Free energy of a spin-1/2 Heisenberg cluster of seven sites

Quantum spins a, b, c, d, e, f, g of size 1/2 have H = ΣJ S·S′ = a·e + b·e + c·e + d·e + e·f + e·g + 3 (a·f + b·d + c·d). With ħ and Boltzmann's constant 1, bound F = −T ln Z at T = 2.

Bounds are rounded outwards (lower ones down, upper ones up), and the gaps between them come from the printed numbers.

There are 2⁷ = 128 states. With X = S(S + 1) = 3/4, the means mₙ of Hⁿ over them are m₁ = 0, m₂ = ΣJ²XX′/3 = (6×(3/4)² + 3×9×(3/4)²)/3 = 99/16 and, with three triangles, aef, bde and cde, m₃ = (2/3)ΣΠ(JX) − ΣJ³XX′/6 = (2/3)(3×81/64) − (783/16)/6 = −45/8. Exact integer traces give the next ones as 23877/256, −7695/32, 8544519/4096, −17777025/2048.

Adding angular momenta, e·(a + b + c + d + f + g) ≥ −2, 3 a·f ≥ −9/4 and 3 d·(b + c) ≥ −3, so H ≥ −29/4. Parallel spins give the ceiling 15/4.

Z/128 is the mean over the spectrum of φ(x) = exp(−(1/2)x), whose derivatives alternate in sign. A Gauss, Radau or Lobatto rule replaces the spectrum by a few weighted nodes with the same first K moments. It fixes none, one or both of those two ends as nodes, and the others are the roots of an orthogonal polynomial. By Hermite's remainder it overestimates Z if it has a node at −29/4, and otherwise underestimates it.
K = 2: Radau gives (99/940) φ(−29/4) + (841/940) φ(99/116) ≈ 3.952 + 0.584, so F ≥ −12.729.
   Radau gives (25/36) φ(−33/20) + (11/36) φ(15/4) ≈ 1.585 + 0.047, so F ≤ −10.683.
K = 3: Lobatto gives 0.04660 φ(−29/4) + 0.7173 φ(−171/224) + 0.2361 φ(15/4) ≈ 1.749 + 1.051 + 0.036, so F ≥ −11.789.
   Gauss, from the roots of 176x² + 160x − 1089, gives 0.41012 φ(−2.9832) + 0.5899 φ(2.074) ≈ 1.8227 + 0.2091, so F ≤ −11.121.
K = 4: Radau, from the roots of 56016x² − 31352x − 276381, gives 0.024253 φ(−29/4) + 0.50959 φ(−1.959) + 0.46616 φ(2.519) ≈ 0.910 + 1.357 + 0.132, so F ≥ −11.455.
   Radau, from the roots of 5296x² + 19000x − 9363, gives 0.22558 φ(−4.0267) + 0.6028 φ(0.4391) + 0.1716 φ(15/4) ≈ 1.689 + 0.484 + 0.026, so F ≤ −11.280.
K = 5: Lobatto, from the roots of 1050064x² + 2123720x − 3111087, gives 0.01354 φ(−29/4) + 0.320786 φ(−3.00757) + 0.5184 φ(0.9851) + 0.1473 φ(15/4) ≈ 0.5081 + 1.4431 + 0.3168 + 0.0226, so F ≥ −11.362.
   Gauss, from the roots of 62416x³ + 151280x² − 803323x − 584955, gives 0.13456 φ(−4.7270) + 0.53185 φ(−0.66739) + 0.3336 φ(2.971) ≈ 1.4301 + 0.7425 + 0.0755, so F ≤ −11.324.
K = 6: Radau, from the roots of x³ + 0.752852x² − 11.9353x − 1.12779, gives 0.0081784 φ(−29/4) + 0.20436 φ(−3.8088) + 0.50641 φ(−0.09400) + 0.28105 φ(3.150) ≈ 0.3069 + 1.3724 + 0.5308 + 0.0582, so F ≥ −11.343.
   Radau, from the roots of x³ + 5.1803x² − 2.9808x − 14.245, gives 0.08467 φ(−5.229) + 0.4068 φ(−1.626) + 0.3869 φ(1.675) + 0.1216 φ(15/4) ≈ 1.157 + 0.917 + 0.167 + 0.019, so F ≤ −11.334.

Twenty traces took <0.01 s. Gaps are relative to −T ln 128 − F, which is 1.63 at the last row's midpoint.
K | F ≥ | F ≤ | gap
6 | −11.3421 | −11.3349 | 0.44%
7 | −11.3382 | −11.3370 | 0.074%
8 | −11.33750 | −11.33733 | 0.010%
9 | −11.337404 | −11.337382 | 0.0013%
10 | −11.3373925 | −11.3373898 | 0.00017%
11 | −11.33739071 | −11.33739046 | 1.5×10⁻⁵%
For the lower bound at K = 6, the bond-by-bond floor −45/4 gives −11.3542, and the floor −6.26 from a certified diagonalization gives −11.3395.

The susceptibility has χT = tr M²e^(−H/T)/Z, with M = ΣSᶻ. The same rules bound that trace, on the spectrum weighted by M², and it is divided by the opposite bound on Z. The mean of M² over all states is ΣX/3 = 7/4, that of M²H is (2/9)ΣJXX′ = 15/8, and higher powers of H give 729/64, 2517/128, 145419/1024, 352035/2048. With K = 12:
T | F ≥ | F ≤ | χT ≥ | χT ≤
8 | −39.216 | −39.215 | 1.521 | 1.522
4 | −20.224 | −20.223 | 1.311 | 1.312
2 | −11.338 | −11.337 | 0.973 | 0.974
1 | −7.792 | −7.791 | 0.599 | 0.600
1/2 | −6.717 | −6.710 | 0.33 | 0.36